Stark shift of 3,4-dimethylthiophene at 60 kV/cm

Treat 3,4-dimethylthiophene (SMILES Cc1cscc1C) as a rigid rotor with principal axes a, b and c, ignoring nuclear spin. Its calculated dipole (B3LYP/def2-SVPD) is 1.26 D along the a axis. With no angular momentum about the field, a state is a function of the field's direction n = (x, y, z) in the frame (a, b, c). In GHz, with its rounded rotational constants, a coupling of 0.5034 per D·kV/cm and L = −i n×∇ on the unit sphere,

H = 3.56 L_x² + 2.02 L_y² + 1.31 L_z² − 38.1x.

Bound its lowest eigenvalue E, and how well 60 kV/cm orients the dipole. All claims are about this model, not about experiment.

Bounds, including derived ones and any figure marked "at least", are rounded outwards (lower ones down, upper ones up). Gaps and percentages come from the printed bounds.

The field term alone gives E ≥ −38.1. To use the kinetic energy, take Barta's bound E ≥ min Hψ/ψ with ψ = exp(k·n). The linear part of this local energy is (3.33k_x − 38.1)x, when k_y = k_z = 0, and the rest is −3.56(n×k)_x² − 2.02(n×k)_y² − 1.31(n×k)_z². Cancelling the linear part, with k ≈ (11.4, 0, 0), proves E ≥ −265, worse than before. The better choice k = (2.9, 0, 0) has

Hψ/ψ ≈ −28.443x − 11.017y² − 16.988z².

Add 16.99(x² + y² + z² − 1), which is zero, and complete the squares:

16.99(x − 0.8371)² + 5.973y² + 0.0018z² − 28.894.

Done in exact fractions, this gives E ≥ −28.90.

From above, k = (3.4, 0, 0) has |⟨n⟩| = coth 2|k| − 1/(2|k|) = 0.8529437, with |k| = 3.400000, and energy (0.8529437/3.400000)(1.665·3.4² − 38.1·3.4). Hence E ≤ −27.668.

For a convergent ladder, keep the spherical harmonics up to J, and within the rest replace the field term by its minimum, −38.1. That lowers H and leaves only shell J + 1 coupled; higher shells lie above 1.31(J + 2)(J + 3) − 38.1. At J = 0 the coupled levels solve E = −38.1²/[3(−34.77 − E)], the rest of shell 1 lies at −33.23 and −32.52, and the bound is the least of all these.

J | lower | Ritz (upper) | gap/|E| | time
0 | −46 | 0 | 166% | 10 ms
1 | −41 | −20 | 76% | 7 ms
2 | −33.3 | −26.0 | 26% | 7 ms
3 | −28.37 | −27.43 | 3.4% | 8 ms
4 | −27.745 | −27.685 | 0.22% | 9 ms
5 | −27.7139 | −27.7110 | 0.010% | 10 ms
6 | −27.712681 | −27.712590 | 0.00033% | 10 ms
7 | −27.712652 | −27.712649 | 1.1×10⁻⁵% | 10 ms

So the exponentials miss E by 4.3% from below and 0.16% from above, and the ladder passes them at J = 3 and J = 4. Second-order perturbation theory, −(38.1²/3.33)/3 = −145, is too low by at least 110. Harmonic libration about the field, with quanta 9.991 and 12.41, gives half their sum less 38.1, or −26.9, too high by at least 0.81.

E is concave in the field, and its slope against the relative field is −38.1⟨cos⟩, for the angle between dipole and field. At 59.4 and 60.6 kV/cm it is at least −27.38796 and −28.03764, against at most −27.71264 midway. So (−27.38796 + 27.71264)/0.01 ≤ 38.1⟨cos⟩ ≤ (−27.71264 + 28.03764)/0.01, and for 3,4-dimethylthiophene ⟨cos⟩ lies in [0.85217, 0.85302]. The next eigenvalue of this H, 3.33 above E without a field, lies in [−15.65414, −15.65409] by the last row's matrices, which is 12.0585 to 12.0586 above it.

Gaps and ratios use the printed bounds unless stated. Intermediate decimals and uncertified values are each rounded from full precision. The comparisons with E use the table's best bounds, which are tighter than the worked exponentials'.